Ground-state bootstrap of a loop of five Josephson junctions

Superconducting islands 1, 2, 3 and 4 and the ground, 0, are joined by the junctions 1–3, 1–4, 2–0, 2–4 (flux phase π) and 3–0. A junction of the default area, 1, has capacitance C and Josephson energy 1, in units of e²/2C. A further capacitance C joins each of 1–0, 2–0, 3–0 and 4–0. H = 4nᵀc⁻¹n + V, where c is the capacitance matrix in units of C, nⱼ = −i ∂/∂φⱼ counts Cooper pairs, with no cut-off, and
  V = −cos φ₂ − cos φ₃ − cos(φ₁ − φ₄) − cos(φ₁ − φ₃) + cos(φ₂ − φ₄).
Bound the ground energy E₀ on both sides.

Bounds, including derived ones, are rounded outwards (lower ones down, upper ones up). Gaps and growth factors come from the printed numbers.

Here c = [3, 0, −1, −1; 0, 3, 0, −1; −1, 0, 3, 0; −1, −1, 0, 3], so the charging energy is (96n₁² + 24n₁n₂ + 64n₁n₃ + 72n₁n₄ + 84n₂² + 8n₂n₃ + 64n₂n₄ + 84n₃² + 24n₃n₄ + 96n₄²)/55. The ground state is invariant under (φ₁, φ₂, φ₃, φ₄) → (−φ₁, −φ₂, −φ₃, −φ₄) and (φ₁, φ₂, φ₃, φ₄) → (φ₄ + π, φ₃, φ₂, φ₁ + π). For an angle θ, write i[H, θ] = 2κm with [θ, m] = i, and V′ = i[m, V]. The stationarity of m sin tθ is the recursion 2κt⟨m cos tθ m⟩ = ⟨V′ sin tθ⟩ − ½κt³⟨cos tθ⟩. For instance, at t = 1:
  θ = φ₁ − φ₄: κ = 24/11, m = (3n₁ − n₂ + n₃ − 3n₄)/6, V′ = (−sin φ₂ + sin φ₃ + 6 sin(φ₁ − φ₄) + 2 sin(φ₁ − φ₃) − 2 sin(φ₂ − φ₄))/6
    ⟨m cos θ m⟩ = (66 − 144⟨cos(φ₁ − φ₄)⟩ − 22⟨cos(φ₁ − φ₂)⟩ + 22⟨cos(φ₃ − φ₄)⟩ + 11⟨cos(φ₁ + φ₂ − φ₄)⟩ − 11⟨cos(φ₁ + φ₃ − φ₄)⟩ + 11⟨cos(φ₁ − φ₃ − φ₄)⟩ − 11⟨cos(φ₁ − φ₂ − φ₄)⟩ − 66⟨cos(2φ₁ − 2φ₄)⟩ − 22⟨cos(2φ₁ − φ₃ − φ₄)⟩ + 22⟨cos(φ₁ + φ₂ − 2φ₄)⟩)/576
  θ = φ₁ − φ₃: κ = 116/55, m = (16n₁ + 2n₂ − 13n₃ + 6n₄)/29, V′ = (2 sin φ₂ − 13 sin φ₃ + 10 sin(φ₁ − φ₄) + 29 sin(φ₁ − φ₃) + 4 sin(φ₂ − φ₄))/29
    ⟨m cos θ m⟩ = (1595 + 715⟨cos φ₁⟩ − 3364⟨cos(φ₁ − φ₃)⟩ + 550⟨cos(φ₃ − φ₄)⟩ − 110⟨cos(φ₁ + φ₂ − φ₃)⟩ − 715⟨cos(φ₁ − 2φ₃)⟩ + 110⟨cos(φ₁ − φ₂ − φ₃)⟩ − 550⟨cos(2φ₁ − φ₃ − φ₄)⟩ − 1595⟨cos(2φ₁ − 2φ₃)⟩ − 220⟨cos(φ₁ + φ₂ − φ₃ − φ₄)⟩ + 220⟨cos(φ₁ − φ₂ − φ₃ + φ₄)⟩)/13456

For a real periodic F, H is the local energy ε = (H exp F)/exp F plus a positive form in the operators ∂ⱼ − ∂ⱼF. Take
  F = 0.38 cos φ₂ + 0.38 cos φ₃ + 0.29 cos(φ₁ − φ₄) + 0.32 cos(φ₁ − φ₃) − 0.32 cos(φ₂ − φ₄)
  ∂₁F = −0.29 sin(φ₁ − φ₄) − 0.32 sin(φ₁ − φ₃)
  ∂₂F = −0.38 sin φ₂ + 0.32 sin(φ₂ − φ₄)
  ∂₃F = −0.38 sin φ₃ + 0.32 sin(φ₁ − φ₃)
  ∂₄F = 0.29 sin(φ₁ − φ₄) − 0.32 sin(φ₂ − φ₄)
  ε = (−72635 − 15808 cos φ₁ − 57700 cos φ₂ − 57700 cos φ₃ + 15808 cos φ₄ − 50500 cos(φ₁ − φ₄) − 44700 cos(φ₁ − φ₃) + 9280 cos(φ₁ − φ₂) + 15162 cos 2φ₂ + 1444 cos(φ₂ + φ₃) + 44700 cos(φ₂ − φ₄) − 1444 cos(φ₂ − φ₃) + 15162 cos 2φ₃ − 9280 cos(φ₃ − φ₄) − 5510 cos(φ₁ + φ₂ − φ₄) + 2432 cos(φ₁ + φ₂ − φ₃) + 5510 cos(φ₁ + φ₃ − φ₄) − 5510 cos(φ₁ − φ₃ − φ₄) + 15808 cos(φ₁ − 2φ₃) + 5510 cos(φ₁ − φ₂ − φ₄) − 2432 cos(φ₁ − φ₂ − φ₃) − 15808 cos(2φ₂ − φ₄) + 2432 cos(φ₂ + φ₃ − φ₄) − 2432 cos(φ₂ − φ₃ − φ₄) + 12615 cos(2φ₁ − 2φ₄) + 9280 cos(2φ₁ − φ₃ − φ₄) + 14848 cos(2φ₁ − 2φ₃) − 9280 cos(φ₁ + φ₂ − 2φ₄) + 4096 cos(φ₁ + φ₂ − φ₃ − φ₄) − 4096 cos(φ₁ − φ₂ − φ₃ + φ₄) + 14848 cos(2φ₂ − 2φ₄))/137500
A sum of squares proves ε ≥ −1.7, so E₀ ≥ −1.7.

At level L, an operator O combines products of up to L of V's exponentials, and of up to L − 1 with one nⱼ. Every state has ⟨O†O⟩ ≥ 0, and the ground state is stationary and has ⟨O†[H, O]⟩ ≥ 0 too. The least and greatest ⟨H⟩ that they allow bound E₀, by exactly checked semidefinite duals. The gap is from the lower bound to the best trial energy, relative to the energy gained from V, −E₀ ≈ 1.15.

L | operators | lower, from ⟨O†O⟩ alone | lower | upper | gap | seconds
1 | 15 | −1.980 | −1.729 | none | 0.50 | 0.1
2 | 105 | −1.186 | −1.165 | 0.681 | 0.011 | 19

Trial states give E₀ ≤ −0.663 (a product state) and E₀ ≤ −1.152 (all |nⱼ| ≤ 6). The bootstrap's upper bound can't pass about −0.73, the ground energy with n shifted by (0.5, 0.5, 0.5, 0.5), whose commutators are the same. With constraints left out at level 2:

restriction | lower | distance from the best trial energy grows by
no exponential multiplies an nⱼ | −1.200 | ×3.7
no product of two exponentials | −1.459 | ×24
no new operator uses φ₂ or φ₃ | −1.252 | ×7.7

The constraints bound other means too. The last two columns are uncertified.

mean of | certified at level 2, with ⟨H⟩ ≤ the trial energy | an optimum of ⟨O†O⟩ ≥ 0 at level 1 | product state
cos(φ₁ − φ₃) | [0.334, 0.401] | 0.57 | 0.11
cos(φ₁ − φ₄) | [0.295, 0.395] | 0.56 | −0.038
cos φ₂ | [0.430, 0.504] | 0.62 | 0.55
n₁² | [0.127, 0.173] | 0.18 | 0.019

O = −sin φ₂ + sin φ₃ − 0.6 sin(φ₁ − φ₄) + 0.6 sin(φ₁ − φ₃) − 0.6 sin(φ₂ − φ₄) has zero mean, ⟨O[H, O]⟩ ≤ 2.31 and ⟨O²⟩ ≥ 1.577, so E₁ − E₀ ≤ 1.465 (diagonalization gives 0.967). With a flux phase of 0 on junction 2–4 instead, level 2 and a trial state put E₀ in [−1.377, −1.349], lower by at least 0.184. Second-order perturbation theory gives −1.358, which is provably too low. The harmonic approximation min V + ½Σω, with min V ≈ −4.045 and ω ≈ 1.34, 1.94, 2.16, 2.25, gives −0.2, which is provably too high.